The magnetization curve of the spin-(½, 1, 1) Heisenberg distorted diamond chain

Each cell n ∈ ℤ has spins aₙ, bₙ and cₙ of lengths ½, 1 and 1 (ħ = 1), and

H = H₀ − h Sᶻ_total, with H₀ = Σₙ [aₙ·bₙ + cₙ·aₙ₊₁ + 0.5 bₙ·cₙ + 0.25 (aₙ·cₙ + bₙ·aₙ₊₁)].

Bound M, the ground state's Sᶻ per cell, for h ≥ 0.

Bounds on energies, M and h are rounded outwards (lower ones down, upper ones up). Widths come from the printed bounds.

Let e(h) be the ground-state energy per cell. At h = 2.75, the translates of

K = 0.6 a₂·b₂ + 0.4 a₃·b₃ + 0.4 c₁·a₂ + 0.6 c₂·a₃ + 0.5 b₂·c₂ + 0.25 a₂·c₂ + 0.25 b₂·a₃ − 1.375 aᶻ₂ − 1.375 aᶻ₃ − 1.8 bᶻ₂ − 0.95 bᶻ₃ − 0.9 cᶻ₁ − 1.85 cᶻ₂

add up to H. The lowest sectors of K begin at −4.395 for total Sᶻ = 2 (40 states), −5.3572 for 3 (19), −5.315 for 4 (6) and −5.125 for 5 (1). So e(2.75) ≥ −5.3572.

Below, L ≤ e comes in the same way from clusters of up to seven spins, with the best added operator that cancels between translates. These are separate certificates, which are not printed, and L(2.75) = −5.35631 improves on the bound from K. A matrix-product state with ⟨H₀⟩ ≤ ε and magnetization m (both rounded safely) gives e ≤ U = ε − hm, rounded up. Reversing all spins shows that M ≥ 0 for h > 0. A ground state at h is a trial state at h′, so (h′ − h)M ≤ U(h) − L(h′), and the best h′ on each side gives the last column. A cluster certificate proves M = 2.5 for h > 3.126.

h | ε | m | U | L | proved M
0 | −2.0024 | 0 | −2.0024 | −2.026 | within ±0.17
0.25 | −1.9725 | 0.2145 | −2.0261 | −2.043 | 0.0004 to 0.44
0.5 | −1.8787 | 0.5 | −2.1287 | −2.136 | 0.34 to 0.92
0.75 | −1.23111 | 1.5 | −2.35611 | −2.3565 | 0.88 to 1.51
1 | −1.23111 | 1.5 | −2.73111 | −2.73145 | 1.4984 to 1.5002
1.25 | −1.23111 | 1.5 | −3.10611 | −3.10641 | 1.49922 to 1.50014
1.5 | −1.23111 | 1.5 | −3.48111 | −3.48138 | 1.49948 to 1.50016
1.75 | −1.23111 | 1.5 | −3.85611 | −3.85635 | 1.49961 to 1.50020
2 | −1.23111 | 1.5 | −4.23111 | −4.23133 | 1.49968 to 1.50027
2.25 | −1.23111 | 1.5 | −4.60611 | −4.60632 | 1.49974 to 1.50040
2.5 | −1.23111 | 1.5 | −4.98111 | −4.98131 | 1.4997 to 1.5008
2.75 | −1.23111 | 1.5 | −5.35611 | −5.35631 | 1.49 to 1.82
3 | 0.3087 | 2.0325 | −5.7888 | −5.81 | 1.72 to 2.35
3.25 | 1.75 | 2.5 | −6.375 | −6.375 | 2.5

The trial energy −1.23111 − 1.5h exceeds L(0.75) by at most 0.00039 and L(2.75) by at most 0.0002, so 1.5 − 0.00039/(h − 0.75) ≤ M ≤ 1.5 + 0.0002/(2.75 − h) in between. For 1.25 ≤ h ≤ 2.25, this keeps M within 1.4992 to 1.5004, where 3/2 is 3/5 of saturation. The trial state at h = 0.75 has, averaged over n, ⟨aᶻₙ⟩ = −0.311, ⟨bᶻₙ⟩ = 0.905, ⟨cᶻₙ⟩ = 0.905, ⟨aₙ·bₙ⟩ = −0.749, ⟨cₙ·aₙ₊₁⟩ = −0.749, ⟨bₙ·cₙ⟩ = 0.829, ⟨aₙ·cₙ⟩ = −0.294 and ⟨bₙ·aₙ₊₁⟩ = −0.294.

At h = 1.75, the rows 0.75 and 2.75 give (−2.3565 + 3.85611)/1 ≤ M ≤ (−3.85611 + 5.35631)/1. That interval depends on the cluster (a run of sites in the order a₁, b₁, c₁, a₂, …) as follows. The row c₁…b₃ beats the −5.3572 of K on the same cluster, because K has only simple weights and no other added operator.

best of up to three clusters of each length, by the sum of both L | L(0.75) | L(2.75) | M(1.75) | width, as a part of saturation | time
a₁…a₂ | −2.734 | −5.376 | 1.12 to 1.52 | 16% | 0.1 s
a₁…b₂ | −2.375 | −5.3582 | 1.481 to 1.503 | 0.88% | 0.3 s
c₁…b₃ | −2.3575 | −5.35694 | 1.4986 to 1.5009 | 0.092% | 0.8 s
first table (up to 7 spins) | −2.3565 | −5.35631 | 1.49961 to 1.50020 | 0.024% | 6 s

The rounded table can't prove an exactly flat plateau, but it limits how wide one can be. A state of magnetization M has ⟨H₀⟩ ≥ L + hM for every row of the first table. To be a ground state it must lie at or below every trial energy, which is possible only between the fields listed here for chosen values of M.

M | ⟨H₀⟩ ≥ | lowest h | highest h
1/2 | −1.886 | (−1.886 + 1.9725)/(0.5 − 0.2145) ≥ 0.30 | (−1.23111 + 1.886)/(1.5 − 0.5) ≤ 0.66
3/2 | −1.23131 | (−1.23131 + 1.8787)/(1.5 − 0.5) ≥ 0.64 | (0.3087 + 1.23131)/(2.0325 − 1.5) ≤ 2.90